Delsarte–Yudin and Cohn–Woo three-point bounds for 35 particles on the sphere S⁵ with the Yukawa repulsion exp(−1.2r)/r

N = 35 classical particles lie on the unit sphere in ℝ⁶, and r is the chord between two. The energy E sums exp(−1.2r)/r over all 595 pairs, and E₀ is its minimum.

Bounds are rounded outwards (lower ones down, upper ones up). The percentages that pairs and triples leave or close come from the printed bounds.

Write exp(−1.2r)/r as f(t), with t = x·y = 1 − r²/2. The zonal polynomials of S⁵ are P₁ = t, P₂ = (6t² − 1)/5, P₃ = (8t³ − 3t)/5, P₄ = (80t⁴ − 48t² + 3)/35, P₅ = (24t⁵ − 20t³ + 3t)/7, … By the addition theorem, each structure factor S_k = 1 + (2/35) Σ_pairs P_k(t) is a sum of squares. For h = Σ c_k P_k,
E = 612.5 c₀ − 17.5 h(1) + Σ_pairs (f − h) + 17.5 Σ_(k≥1) c_k S_k,
so E₀ ≥ 612.5 c₀ − 17.5 h(1) if h ≤ f and c₁, c₂, … ≥ 0.

Where should h touch f? The uniform moments are ⟨t^j⟩ = 0, 1/6, 0, 1/16, 0, … If S₁ to S_m vanished, a particle's 34 partners would have Σ t^j = 35⟨t^j⟩ − 1 = −1, 29/6, −1, 19/16, −1, … up to j = m. Rule m, the Gauss or Radau quadrature for these sums, puts w partners at each root t of a polynomial. As f's derivatives are nonnegative, its Hermite interpolant there is an h ≤ f. Each has c_k ≥ 0, and proves E₀ ≥ 17.5 Σ w f. The last column is the rule's own 1 + Σ w P_(m+1)(t), which no real configuration can make negative. All entries are calculated from the unrounded t and w.
m | polynomial | t (w) | f(t) | lower bound | S_(m+1)
1 | 34t + 1 | −1/34 (34) | 0.1246 | 74.1 | −5.8
2 | (t + 1)(198t − 23) | −1 (4.43), 0.116 (29.57) | 0.04536, 0.1525 | 82.44 | −5.4
3 | 168t² + 30t − 23 | −0.470 (14.33), 0.291 (19.67) | 0.07452, 0.2013 | 87.986 | −0.79
4 | (t + 1)(184t² + 14t − 23) | −1 (0.63), −0.394 (15.41), 0.318 (17.95) | 0.04536, 0.08079, 0.2107 | 88.481 | 0.95
At m = 5, 64t³ + 120t² + 6t − 15 has a root outside (−1, 1). Rule 4 has S₆ = 3.3, S₇ = −0.13, S₈ = 0.67, S₉ = 0.61, S₁₀ = 1.9. Imposing S_k ≥ 0 up to k = 18 gives 88.486.

For an explicit h of degree 4, round the nodes to −1, −0.4, −0.4, 0.3, 0.3 (doubled where h is tangent). Calculated unrounded and shown to 6 decimals, f's divided differences are
order 0: 0.045359, 0.080235, 0.080235, 0.204314, 0.204314
order 1: 0.058127, 0.086195, 0.177256, 0.353151
order 2: 0.04678, 0.130087, 0.251279
order 3: 0.064082, 0.173131
order 4: 0.083884
h = 0.045359 + 0.058127(t + 1) + 0.04678(t + 1)(t + 0.4) + 0.064082(t + 1)(t + 0.4)² + 0.083884(t + 1)(t + 0.4)²(t − 0.3)
= 0.128425 + 0.174401t + 0.19736t² + 0.189908t³ + 0.083884t⁴
= 0.166561 + 0.245617 P₁ + 0.206408 P₂ + 0.118692 P₃ + 0.036699 P₄.
Here f − h = (t + 1)(t + 0.4)²(t − 0.3)² f⁽⁵⁾(ξ)/120 ≥ 0, h(1) = 0.773977 and E₀ ≥ 88.47.

Could real particles follow rule 4? Call its shells A, B, C. The polynomials ℓ_a = Σ ℓ_ak P_k that are 1 on shell a and 0 on the others are 0.0522 + 0.0952 P₁ + 1.0431 P₂, 0.3499 − 1.5825 P₁ − 1.9324 P₂, 0.598 + 1.4873 P₁ + 0.8893 P₂. Sums of their products would be uniform averages, so a pair in shell c, at t, would carry 35 Σ ℓ_ak ℓ_bk P_k(t)/n_k − ℓ_a(1)δ_bc − ℓ_b(1)δ_ac triangles with the other sides a and b, where n_k = 1, 6, 20 counts harmonics. The table uses the unrounded t and ℓ, and takes each triangle on one of its sides.
ab on c | Gram determinant | count
AA on A | −4 | −0.435
AB on A | −1.942 | 1.156
AC on A | −0.466 | −1.086
BB on A | −0.62 | −3.789
BC on A | −0.006 | 18.045
CC on A | −0.403 | 0.995
BB on B | 0.413 | 4.772
BC on B | 0.688 | 9.795
CC on B | 0.564 | 7.416
CC on C | 0.762 | 10.553
The count is negative for AA on A, AC on A and BB on A. The count is positive, although a negative determinant forbids the triangle, for AB on A, BC on A and CC on A.

For three distinct particles x, y, z let u = x·y, v = x·z, p = y·z − uv and q = (1 − u²)(1 − v²). The zonal polynomials of the azimuths about x become Q₀ = 1, Q₁ = p, Q₂ = (5p² − q)/4, Q₃ = (7p³ − 3pq)/4, Q₄ = (21p⁴ − 14p²q + q²)/8, Q₅ = (33p⁵ − 30p³q + 5pq²)/8, … Averaged over triples, M_k[i, j] = 33⟨u^i v^j Q_k⟩ + ⟨u^(i+j) (1 − u²)^k⟩ is positive semidefinite, by the same addition theorem, and the Gram determinant requires q ≥ p². A semidefinite program adds this up to total degree D, and interval arithmetic verifies its bound.
D | moments | nearest shells t (w) with w > 0.06, uncertified | lower bound | seconds
8 | 40 | −1 (0.2), −0.89 (0.8), −0.38 (15.2), 0.32 (17.6), 0.48 (0.2) | 88.532 | 0.4
10 | 66 | …, −0.83 (0.7), −0.4 (12.5), −0.24 (2.9), 0.32 (17.4), 0.58 (0.1) | 88.581 | 0.9
12 | 101 | …, −0.77 (0.4), −0.56 (3.2), −0.33 (12.3), 0.15 (1.2), 0.33 (16.4) | 88.603 | 3.3
14 | 146 | …, −0.63 (2), −0.37 (12.5), −0.17 (1.4), 0.18 (2.1), 0.34 (15.5) | 88.619 | 11
16 | 203 | …, −0.44 (3.2), −0.33 (10.6), 0.09 (0.4), 0.26 (4.6), 0.35 (12.7) | 88.623 | 25

The best of 1000 numerical descents has, numerically, 9 kinds of site, with t from −0.995 to 0.430. Its verified energy gives 88.623 ≤ E₀ ≤ 88.766. Random positions average 107.50, so the correlation energy (the amount that the upper bound saves) is 18.73. Pairs alone leave 1.5% of the correlation energy. Triples close 16.4% of that at D = 8, 33.9% at D = 10, 41.8% at D = 12, 47.5% at D = 14 and 48.9% at D = 16, leaving 0.76%.

At D = 10 the gain over pairs (uncertified) falls to 85% without M₀, 16% without M₁, 42% without M₂ and 26% without M₃. It stays above 95% without any one of q ≥ p², M₄ and M₅. At D = 16, S₁ to S₈ are 0, 0.00074, 0, 0.062, 1.1, 2.7, 0.37, 0.61 in the relaxed optimum (where 0 means under 10⁻⁴) and 1.2×10⁻⁶, 0.0036, 0.011, 0.10, 1.2, 2.6, 0.36, 0.75 in the trial. On the trial, the certificate's slack comes from penalized triangles (30%), M₃ (27%), M₂ (15%), M₁ (10%), M₄ (9%), M₀ (8%) and smaller terms (1%). No pair's slack can exceed the gap, so interval bounds on it show that a ground state has every r ≥ 0.37.